Quantum bond vibrations in an acyclic C₁₃H₁₅⁻ skeleton

In a Su–Schrieffer–Heeger model without Coulomb terms, 14 π electrons in all, each of spin ½, move on 13 carbon atoms, bonded along 1–2–3–4–5–6–7–8–9–10, 3–13, 6–12, 9–11. The one-electron matrix h has −t on each of the 12 bonds, and each t is the coordinate of its own untruncated oscillator, with the potential (t − 1)²/κ and the quantum ω. In units of an unstrained bond's hopping, κ = 0.6 and ω = 0.1. Enclose the ground energy E, counted from the free oscillators' zero-point energy.

Bounds are rounded outwards (lower ones down, upper ones up), and both terms of a bond's energy are rounded so as to lower it. The tables' gaps come from the printed numbers.

At t = 1, det(x + h) = x(x² − x − 1)(x² + x − 1)(x⁸ − 9x⁶ + 24x⁴ − 17x² + 2). The occupied Hückel levels are −2.098, −1.894, −1.618, −0.931, −0.618, −0.382, 0, which give −15.082. A Lewis structure that doubles 1–2, 3–13, 4–5, 6–12, 7–8, 9–11, at t = 1.6, gives E ≤ −6·2.6 = −15.6.

At any geometry the electrons' energy is at least −tr|X| + μ, with X = h − μ, and tr|X| ≤ tr(A + XA⁻¹X)/2 for every matrix A > 0. That is quadratic in the t's, so H lies above a set of softened harmonic oscillators. For μ = 0 and a diagonal A, each atom adds −A/2. A bond gains −ct², with c the mean of 1/A on its two atoms, and its ground energy is −c/(1 − κc) + (ω/2)(√(1 − κc) − 1).
A = 2, as in McClelland's bound, gives E ≥ −13·1 − 12(0.7143 + 0.0082) = −21.67. Better, take A = 1.5 on the five atoms with one bond, 2 on the five atoms with two bonds and 2.5 on the three atoms with three bonds:
one bond of type 1–2: c = 7/12, 1 − κc = 13/20, energy −0.8975 − 0.0097
four bonds of type 1–3: c = 8/15, 1 − κc = 17/25, energy −0.7844 − 0.0088
two bonds of type 2–2: c = 1/2, 1 − κc = 7/10, energy −0.7143 − 0.0082
five bonds of type 2–3: c = 9/20, 1 − κc = 73/100, energy −0.6165 − 0.0073
So E ≥ −(5·1.5 + 5·2 + 3·2.5)/2 − 1·0.9072 − 4·0.7932 − 2·0.7225 − 5·0.6238 = −21.144.

From above, relaxing the bonds to t = 1 + κp, with p the bond order, moves the levels to −2.82, −2.56, −2.19, −1.44, −1.03, −0.70, 0, at an elastic cost of 3.238. From the unrounded levels, that determinant gives E ≤ −18.254, and mixing in states with one phonon and one electron–hole pair gives E ≤ −18.284 (30 ms). The unrounded levels' HOMO–LUMO gap goes from 0.382 to 0.704. The tables give upper minus lower bound relative to the upper bound's gain over Hückel, here 3.202. The choice A = |X|, with μ at the Fermi level, makes the inequality exact at one geometry. At the relaxed one its diagonal is 1.47, 1.88, 2.17, 1.77, 1.77, 2.18, 1.78, 1.75, 2.27, 1.10, 1.10, 1.29, 1.31. The first two rows are worked above, and the last bound is a separate certificate with a full matrix A.
A | E ≥ | gap
a number | −21.67 | 106%
by number of bonds | −21.144 | 89%
|X| with every t ≈ 1.38 | no bound: the oscillators are unstable | undefined
|X| at the relaxed geometry | no bound: the oscillators are unstable | undefined
optimized (30 ms) | −18.440 | 4.9%

The optimized A leaves frequencies of 0.33, 0.57, 0.60, 0.67, 0.69, 0.72, 0.73, 0.78, 0.81, 0.84, 0.85, 0.86 times ω. Against the determinant it loses 0.186, 4.1% of that in the potential's minimum and 95.9% in zero-point energy, while the phonon admixture gains 0.030. Uncertified:
bonds | Hückel p | relaxed t | mean t in the lower bound
1–2 | 0.91 | 1.56 | 1.56
2–3, 8–9 | 0.40 | 1.20 | 1.21
3–4 | 0.44 | 1.22 | 1.23
3–13 | 0.80 | 1.52 | 1.51
4–5 | 0.81 | 1.52 | 1.51
5–6 | 0.43 | 1.22 | 1.23
6–7 | 0.43 | 1.22 | 1.22
6–12 | 0.79 | 1.51 | 1.50
7–8 | 0.83 | 1.53 | 1.52
9–10, 9–11 | 0.65 | 1.40 | 1.39

one change | range of relaxed t | E ≥, relaxed A | E ≥, optimized A | E ≤ | gap
ω = 0.03 | as above | unstable | −18.312 | −18.263 | 1.5%
ω = 0.3 | as above | unstable | −18.777 | −18.338 | 13%
ω = 0.5 | as above | unstable | −19.089 | −18.385 | 21%
ω = 1 | as above | unstable | −19.809 | −18.478 | 39%
κ = 0.1 | 1.04 to 1.09 | −15.640 | −15.640 | −15.607 | 6.3%
κ = 0.2 | 1.08 to 1.18 | −16.198 | −16.197 | −16.136 | 5.8%
κ = 0.3 | 1.11 to 1.28 | −16.758 | −16.755 | −16.669 | 5.4%
κ = 1.2 | 1.34 to 2.15 | unstable | −21.869 | −21.590 | 4.3%
κ = 1.5 | 1.40 to 2.44 | unstable | −23.615 | −23.274 | 4.2%